The band edge of a layered potential

(a) A particle on the line has H = −d²/dx² + V (ħ²/2m = 1). V is periodic, and each period has layers of widths w = (1/4, 1/4, 1/2, 1) and heights h = (0, 2, 0, 4). Enclose the bottom E₀ of the spectrum.
(b) As in (a), with h = (0, 2, 1, 4).

Bounds are rounded outwards (lower ones down, upper ones up), the free gap is rounded down, and the rank-one test's sum is rounded up. Percentages come from the rounded numbers as printed.

(a) The bottom belongs to a periodic function, and H ≥ V + W′ − W² for any W. The mean of V is μ = (1/2 + 4)/2 = 9/4, an upper bound. With W′ = μ − V, W passes the interfaces at 0, 9/16, 5/8, 7/4, 0 plus a constant, so centring it gives E₀ ≥ 9/4 − (7/8)² = 95/64 > 1.48437.

On one period −d²/dx² ≥ Δ(1 − |1⟩⟨1|), with Δ ≤ 4π²/(Σw)², the free gap, and |1⟩ the normalized constant. By Cauchy–Schwarz, H ≥ E if E < Δ and Σw/(h + Δ − E) ≤ Σw/Δ. Here π² > 19/2 = Δ, and E = 15/8 passes the rank-one test: 2/61 + 2/77 + 4/61 + 8/93 ≤ 0.21036 ≤ 4/19. So E₀ ≥ 15/8 = 1.875.

For an upper bound let g be periodic with mean zero and g″ = V − μ, so that ∫Vg = −∫g′². At depth t in each layer, the first-order correction is
  g = −1/128 + 27t/32 − 9t²/8: ∫g′² = 351/4096, ∫g² = 1177/655360
  g = 17/128 + 9t/32 − t²/8: ∫g′² = 193/12288, ∫g² = 13601/1966080
  g = 25/128 + 7t/32 − 9t²/8: ∫g′² = 229/2048, ∫g² = 6713/491520
  g = 3/128 − 29t/32 + 7t²/8: ∫g′² = 787/3072, ∫g² = 5747/245760
In all ∫g′² = 721/1536, ∫g² = 2249/49152 and ∫(V − μ)g² = 1087/245760. So 1 + g gives E₀ ≤ 9/4 + (−721/1536 + 1087/245760)/(2 + 2249/49152) < 2.02272.

So 1.87500 ≤ E₀ ≤ 2.02272, a gap of 65% of the depth below V's mean (0.228). Numerically (uncertified) E₀ ≈ 2.022061. On the same scale the lower bounds 1.48437 and 1.87500 miss it by 236% and 65%, and the upper bounds 2.25000 and 2.02272 by 100% and 0.29%.

(b) The mean of V is μ = (1/2 + 1/2 + 4)/2 = 5/2, an upper bound. With W′ = μ − V, W passes the interfaces at 0, 5/8, 3/4, 3/2, 0 plus a constant, so centring it gives E₀ ≥ 5/2 − (3/4)² = 31/16 = 1.9375.

Here π² > 19/2 = Δ, and E = 89/40 passes the rank-one test: 10/291 + 10/371 + 20/331 + 40/451 ≤ 0.210434 ≤ 4/19. So E₀ ≥ 89/40 = 2.225.

At depth t in each layer, the first-order correction is
  g = 3/128 + 25t/32 − 5t²/4: ∫g′² = 775/12288, ∫g² = 251/98304
  g = 9/64 + 5t/32 − t²/4: ∫g′² = 31/12288, ∫g² = 739/122880
  g = 21/128 + t/32 − 3t²/4: ∫g′² = 169/2048, ∫g² = 3593/491520
  g = −1/128 − 23t/32 + 3t²/4: ∫g′² = 193/1024, ∫g² = 4163/245760
In all ∫g′² = 517/1536, ∫g² = 1613/49152 and ∫(V − μ)g² = 207/40960. So 1 + g gives E₀ ≤ 5/2 + (−517/1536 + 207/40960)/(2 + 1613/49152) < 2.33691.

So 2.22500 ≤ E₀ ≤ 2.33691, a gap of 69% of the depth below V's mean (0.163). Numerically (uncertified) E₀ ≈ 2.336661. On the same scale the lower bounds 1.93750 and 2.22500 miss it by 245% and 69%, and the upper bounds 2.50000 and 2.33691 by 100% and 0.15%.